Beyond T2 with three-electron density matrices: vinylallene (C₅H₆) with its C2–C3–C5–H5 dihedral at 0°, (6e, 6o)

The model geometry is Cs, with these bond lengths in Å: C1–C2 1.33; C2–C3 1.45; C3–C4 1.31; C4–C5 1.29; C1–H1 1.08; C1–H2 1.08; C2–H3 1.08; C3–H4 1.08; C5–H5, C5–H6 1.08. Angles: C3–C4–C5 180°, C4–C3–C2 123°, C1–C2–C3 123°, H4–C3–C2 117°, H3–C2–C3 116°, H1–C1–C2 122°, H2–C1–C2 122°, H5–C5–C4 122°. Dihedrals: H5–C5–C3–C2 −90°, C4–C3–C2–C1 180°, H4–C3–C2–C1 0°, H3–C2–C3–C4 0°, H1–C1–C2–C3 0°, H2–C1–C2–C3 180°. From there the two halves turn rigidly about C3–C5, until the dihedral C2–C3–C5–H5 is 0°. H is the Coulomb Hamiltonian of 6 electrons in the 6 natural orbitals of a singlet CASSCF/6-31G solution, with 15 inner orbitals kept full. This finite model is defined by its integrals in double precision, and its lower bounds say nothing about the continuum.

Orbitals (main atomic weights):
1: π(C–C); C3 2p 27%, C4 2p 27%, C1/C5 2p 23%
2: π(C1–C2, C4–C5); C1 2p 31%, C2 2p 26%, C4 2p 22%
3: nonbonding π; C3 2p 44%, C5 2p 38%
4: on C4; C4 2p 84%, H5/H6 1s 8%
5: π*(C1–C2, C4–C5); C1 2p 30%, C2 2p 28%, C4 2p 24%
6: π*(C–C); C3/C4 2p 54%, C2 2p 23%

The determinant Φ with occupations |222000⟩ lies at −192.5078 hartree. E is H's lowest singlet eigenvalue, in millihartree (mEh) from there, and −E will be called the correlation energy. How much of the gap that the two-electron conditions leave do the four three-electron conditions close, and which of them matter?

Energy bounds are rounded outwards (lower ones down, upper ones up). The gaps and percentages that follow come from the printed numbers.

⟨H⟩ is linear in the one- and two-electron density matrices (the moments), so its minimum under conditions that every state obeys is a lower bound, here certified in interval arithmetic. The minimizing moments are called the optimum. With annihilators a, occupations n = a†a and their total N, ⟨B†B⟩ ≥ 0 for any linear combination B of monomials aa (D), a†a† (Q) or a†a (G). For aaa (T1) or a†aa (T2), the three-electron terms cancel in ⟨B†B + BB†⟩ ≥ 0. The moments are spin-invariant, and obey the sum rules ⟨X(N − 6)⟩ = ⟨XS_z⟩ = 0 for X = 1 or a†a.

Full CI (175 singlet functions) gives a state Ψ with the leading weights |221100⟩ 0.870, |211110⟩ 0.044, |121101⟩ 0.026, |111111⟩ 0.018, |201120⟩ 0.016, |021102⟩ 0.0043. Φ has little weight in it, so the correlation energy here includes a change of configuration. Ψ proves E ≤ −169.2294 and is numerically exact, so a lower bound's gap to that is its own slack. With two-electron moments alone:
conditions | E ≥ | gap | gap over −E | seconds
DQG | −176.57 | 7.3406 | 4.3% | 0.1
DQG+T1 | −170.905 | 1.6756 | 0.99% | 0.2
DQG+T1+T2 | −169.3967 | 0.1673 | 0.099% | 1.4

T1 and T2 each ask only that a sum of two squares be positive. With three-electron moments as further unknowns, each square can be held positive alone: ⟨B†B⟩ ≥ 0 for B of type aaa (D3) and a†a†a† (Q3), which add up to T1, and a†aa (E3) and a†a†a (F3), which add up to T2. The sum rules, now also with X = a†a†aa, tie the 20 electron triples to the 15 pairs. The unknowns grow from 372 to 3,067, and the new conditions are matrices of these sizes.
operators | size
D3, Q3, spin 1/2 | 70
D3, Q3, spin 3/2 | 20
E3, F3, spin 1/2 | 216
E3, F3, spin 3/2 | 90

Each line below adds some of them to DQG+T1+T2. An eigenvalue is the least value of a condition's mean square over B with coefficients of norm 1, and the last column has those below −10⁻⁵ of the conditions left out, at the optimum found. That optimum is uncertified. Its three-electron moments do not enter ⟨H⟩ and need not be unique, so one violated inequality can sometimes be mended at no cost, even where the whole condition cannot.
added | E ≥ | gap over −E | share of the DQG+T1+T2 gap closed | seconds | eigenvalues
D3 and Q3 | −169.3904 | 0.095% | 3.8% | 20 | E3 −0.0032, F3 −0.0033
E3 | −169.2627 | 0.020% | 80% | 23 | D3 −0.00002, Q3 −0.00017, F3 −0.00024
F3 | −169.2635 | 0.020% | 80% | 22 | D3 −0.00015, Q3 −0.00001, E3 −0.00023
E3 and F3 | −169.2322 | 0.0017% | 98% | 26 | –
all four | −169.2314 | 0.0012% | 99% | 27 | –

With D3 and Q3, the optimum violates F3, for example on orbitals 1 [π(C–C)], 2 [π(C1–C2, C4–C5)], 4 [on C4], 5 [π*(C1–C2, C4–C5)] and 6 [π*(C–C)]. Take B₁ = a†₄↑a†₆↑a₁↓, B₂ = a†₄↑a†₅↑a₂↓ and B₃ = a†₁↑a†₄↑a₆↓.
rounded mean of | Ψ | optimum
B₁†B₁ = n₁↓(1−n₄↑)(1−n₆↑) = n₁↓ − n₁↓n₄↑ − n₁↓n₆↑ + n₁↓n₄↑n₆↑ | 0.46881 | 0.46911
B₂†B₂ = n₂↓(1−n₄↑)(1−n₅↑) | 0.45280 | 0.45268
B₃†B₃ = (1−n₁↑)(1−n₄↑)n₆↓ | 0.00543 | 0.00521
B₁†B₂ = −(1−n₄↑)a†₁↓a†₅↑a₆↑a₂↓ | 0.01806 | 0.01816
B₁†B₃ = (1−n₄↑)a†₁↑a†₁↓a₆↓a₆↑ | −0.03453 | −0.03467
B₂†B₃ = (1−n₄↑)a†₁↑a†₂↓a₆↓a₅↑ | −0.03664 | −0.03701
For B = B₁ + B₂ + 13B₃, the last column gives ⟨B†B⟩ = 0.46911 + 0.45268 + 169×0.00521 + 2×0.01816 − 26×0.03467 − 26×0.03701 = −0.02508, against 0.02498 in Ψ. T2 lets this pass, because the optimum's ⟨BB†⟩ is about 78, which makes up for it. Imposing this 3×3 block alone gains next to nothing.

The optima can be compared with Ψ. In this selection, n with no arrow counts both spins, and S is an orbital's spin.
rounded mean of | Ψ | all four | DQG+T1+T2 | DQG
n₁ | 1.930 | 1.930 | 1.929 | 1.921
n₂ | 1.882 | 1.882 | 1.882 | 1.881
n₃ | 1.001 | 1.001 | 1.001 | 1.013
n₄ | 1.000 | 1.000 | 1.000 | 0.991
n₅ | 0.119 | 0.119 | 0.119 | 0.118
n₆ | 0.068 | 0.068 | 0.068 | 0.076
a†₅↑a†₅↓a₂↓a₂↑ | −0.127 | −0.127 | −0.127 | −0.141
a†₆↑a†₆↓a₁↓a₁↑ | −0.069 | −0.069 | −0.069 | −0.097
a†₅↑a†₅↓a₁↓a₁↑ | −0.056 | −0.056 | −0.056 | −0.075
S₃·S₄ | −0.668 | −0.668 | −0.668 | −0.668
S₄·S₅ | −0.024 | −0.024 | −0.025 | −0.023

So −169.2314 ≤ E ≤ −169.2294. The three-electron conditions divide the gap by about 0.1673/0.0020 = 84, for 19 times the run time.